Weighted clusters for the spin-1/2 XY model on the doubly decorated CdSO₄ net, J = (1, 1, 1, 1), Δ = 0

Spins 1/2 sit on the infinite CdSO₄ net with two extra sites in a row on every bond. Its 3D cell has ten sites (A1, A2, B1 to B4, C1 to C4), and B2(1,0,0) is B2 shifted by (1,0,0) cells. Each cell's twelve bonds form four symmetry classes:
class 1, J₁ = 1: A1–B1, A1–B2, A2–B3, A2–B4 (making three-site paths)
class 2, J₂ = 1: B1–B2(1,0,0), B3–B4(0,1,0) (making dimers)
class 3, J₃ = 1: A1–C1, A1–C2, A2–C3, A2–C4 (making three-site paths)
class 4, J₄ = 1: C1–C4(0,0,1), C2–C3 (making dimers)
H = Σ J (SˣᵢSˣⱼ + SʸᵢSʸⱼ + Δ SᶻᵢSᶻⱼ) counts each bond once, with Δ = 0 and ħ = 1. Bound the ground-state energy per site, e.

Bounds are rounded outwards (lower ones down, upper ones up). Unless stated otherwise, gaps and percentages come from the printed numbers.

Let t₁, t₂, t₃, t₄ be the means of ⟨SˣSˣ + SʸSʸ⟩ over each class and z₁, z₂, z₃, z₄ those of ⟨SᶻSᶻ⟩ over each class. Then e = 0.4 t₁ + 0.2 t₂ + 0.4 t₃ + 0.2 t₄. One bond splits by its total Sᶻ, with levels −0.5, 0.5, 0. Term by term, e ≥ −(6/5) × 0.5 = −0.6000.

Any state bounds e from above. These repeat a unit along the given cell vectors, perhaps with commuting or disjoint gates on top, so that interval arithmetic can evaluate them on the infinite lattice.
optimized unit | repeated by | e ≤
20 unentangled spins | (1,1,0) (1,−1,0) (0,0,1) | −0.3 + 10⁻⁶
20 spins with 24 commuting gates exp(−iθSᶻSᶻ), one a bond, in local axes | (1,1,0) (1,−1,0) (0,0,1) | −0.3450
one 12-site and one 8-site cluster | (1,1,0) (1,−1,0) (0,0,1) | −0.3387
one 12-site and one 8-site cluster joined by three 4-site and one 2-site gate | (1,1,0) (1,−1,0) (0,0,1) | −0.3511

For Anderson's cluster bound, spread one cell's total couplings, 4 for t₁, 2 for t₂, 4 for t₃, 2 for t₄, 0 for z₁, 0 for z₂, 0 for z₃ and 0 for z₄, over the matching terms in a cluster, to make an operator W. Averaged over its symmetry copies, ⟨W⟩ = 10e in the ground state, so e ≥ λ/10 for its lowest eigenvalue λ. The weights can be tuned, and other terms added with weights that cancel over equivalent places, since neither changes that average. These are five of 38 clusters tried with tuned weights, each the best trade-off of bound and simplicity in its size range, except IV, picked as a weaker contrast:
I, A1 with its four neighbours and four further sites: A1, B1, B2, C1, C2, B1(−1,0,0), B2(1,0,0), C3, C4(0,0,1)
II, A1 with its four neighbours and six further sites: A1, B1, B2, C1, C2, B1(−1,0,0), B2(1,0,0), C3, C4(0,0,1), A1(1,0,0), A1(−1,0,0)
III, A1 with its four neighbours and seven further sites: A1, B1, B2, C1, C2, B1(−1,0,0), B2(1,0,0), C3, C4(0,0,1), A1(−1,0,0), A2, A2(0,0,1)
IV, a class-4 bond with its two neighbours and eight further sites: C1, C4(0,0,1), A1, A2(0,0,1), B1, B2, B3(0,0,1), B4(0,0,1), B1(−1,0,0), B2(1,0,0), B3(0,−1,1), B4(0,1,1)
V, A1 with its four neighbours and nine further sites: A1, B1, B2, C1, C2, B1(−1,0,0), B2(1,0,0), C3, C4(0,0,1), A1(−1,0,0), A1(1,0,0), A2, A2(0,0,1), B1(1,0,0)

The table has certified lower bounds on e, with the number of free weights in brackets. The gap is from a row's best bound to the best trial state's energy, relative to that energy's magnitude, 0.3511.
cluster | sites | bonds by class | equal weights | tuned weights | added pair terms | added four-site terms | gap | seconds
I | 9 | 2+2+2+2 | −0.3672 | none free | none free | none free | 4.6% | 0.2
II | 11 | 4+2+2+2 | −0.3792 | −0.3655 (2) | −0.3654 (4) | −0.3654 (6) | 4.1% | 0.8
III | 12 | 3+2+4+2 | −0.3898 | −0.3644 (8) | −0.3640 (28) | not run | 3.7% | 2
IV | 12 | 4+4+2+1 | −0.3762 | none free | none free | not run | 7.1% | 0.2
V | 14 | 5+2+4+2 | −0.3899 | −0.3628 (12) | −0.3625 (52) | not run | 3.2% | 15
On V, tuned weights close 70% of the gap from −0.3899 and added pair terms 0.77%. The 11 sites of II beat the 12 of IV by 0.0108.

Number the sites of III from 1 to 12. Each row's terms share its weight evenly.
for | terms | equal weight | mean in a ground state of that W | tuned weight
t₁ | 1–2 | 4/3 | −0.249 | 1.7
t₁ | 1–3 | 4/3 | −0.316 | 2
t₁ | 6–10 | 4/3 | −0.442 | 0.3
t₂ | 2–7 | 1 | −0.411 | 0.6
t₂ | 3–6 | 1 | −0.225 | 1.4
t₃ | 1–4, 1–5 | 2 | −0.271 | 3.6
t₃ | 8–11, 9–12 | 2 | −0.406 | 0.4
t₄ | 4–9, 5–8 | 2 | −0.283 | 2
z₁ | 1–2 | 0 | −0.050 | 0
z₁ | 1–3 | 0 | −0.081 | 0
z₁ | 6–10 | 0 | −0.194 | 0
z₂ | 2–7 | 0 | −0.165 | 0.2
z₂ | 3–6 | 0 | −0.049 | −0.2
z₃ | 1–4, 1–5 | 0 | −0.051 | 0
z₃ | 8–11, 9–12 | 0 | −0.164 | 0
z₄ | 4–9, 5–8 | 0 | −0.078 | 0
Equal weights let t₁ be −0.442 on 6–10 but −0.249 on the equivalent 1–2. Tuning gives these two terms the weights 0.30 and 1.7, and both means become −0.276 in a mixture of the tuned W's lowest states. For total Sᶻ = 0, 1, 2, 3, 4, W's lowest levels are −3.6435, −3.6226, −3.5272, −3.2194, −2.6949, and no other sector goes below the least of them. With these rounded weights, interval Cholesky factorization proves W ≥ −3.6436, so e ≥ −0.3644.

That optimum still tells apart operators that the lattice makes equivalent. Added terms equalize the sets (a) and (b) in turn, each the best of up to four tried, using two of the 20 further free weights.
set | added terms | mean just before its turn | weight
(a) | SˣSˣ + SʸSʸ on 6–11, 6–12 | −0.214 | 0.14
(a) | SˣSˣ + SʸSʸ on 7–11, 7–12 | −0.235 | −0.14
(b) | SˣSˣ + SʸSʸ on 6–8, 6–9 | 0.197 | −0.14
(b) | SˣSˣ + SʸSʸ on 7–8, 7–9 | 0.210 | 0.14
The 16 earlier weights are now 1.53, 2.13, 0.34, 0.5, 1.5, 3.53, 0.47, 2, 0.11, −0.2, 0.09, −0.01, 0.01, 0.07, −0.07, 0. With this rounding, W ≥ −3.6407, so e ≥ −0.3641, a gain of 0.0003. With unrounded weights, the two steps bring 66% and 34% of the gain. The table's −0.3640 comes from a separate certificate, with all 28 free weights tuned to seven decimals.

The best lower bound is the table's entry for V with added pair terms, whose certificate isn't printed. So −0.3625 ≤ e ≤ −0.3511, which is 0.0511 to 0.0625 below the unentangled state's −0.3. Quantum Monte Carlo on 1440 sites at temperature 1/40 gives an uncertified −0.3544 ± 0.0001, 71% of the way from the lower bound to the upper.
uncertified mean | optimum of cluster V | best trial state | difference × coefficient in e
t₁ | −0.2723 | −0.2645 | 0.0031
t₂ | −0.3607 | −0.3529 | 0.0016
t₃ | −0.2734 | −0.2628 | 0.0042
t₄ | −0.3599 | −0.3482 | 0.0023
z₁ | −0.0581 | −0.0532 | 0.0000
z₂ | −0.1225 | −0.1143 | 0.0000
z₃ | −0.0580 | −0.0544 | 0.0000
z₄ | −0.1210 | −0.1129 | 0.0000
The last column adds up to 0.0112, which differs from cluster V's gap of 0.0114 owing to rounding.

Retuning cluster III, without added terms, at other values of Δ gives these bounds, beside some of its uncertified means:
Δ | e ≥ | z₁ | z₂ | z₃ | z₄
−0.6 | −0.3175 | −0.04 | −0.07 | −0.04 | −0.07
−0.4 | −0.3306 | −0.05 | −0.09 | −0.05 | −0.09
−0.2 | −0.3463 | −0.05 | −0.11 | −0.05 | −0.11
0.2 | −0.3848 | −0.07 | −0.14 | −0.06 | −0.14
0.4 | −0.4075 | −0.07 | −0.15 | −0.07 | −0.15
0.8 | −0.4595 | −0.09 | −0.17 | −0.09 | −0.17
Used as a trial state at another Δ, the original ground state has energy e + (0.4 z₁ + 0.2 z₂ + 0.4 z₃ + 0.2 z₄)(Δ), which can't be below that row's bound. Since e ≤ −0.3511, Δ = 0.8 gives 0.4 z₁ + 0.2 z₂ + 0.4 z₃ + 0.2 z₄ ≥ (−0.4595 + 0.3511)/0.8 ≥ −0.136 and Δ = −0.6 gives 0.4 z₁ + 0.2 z₂ + 0.4 z₃ + 0.2 z₄ ≤ (−0.3175 + 0.3511)/(−0.6) ≤ −0.056.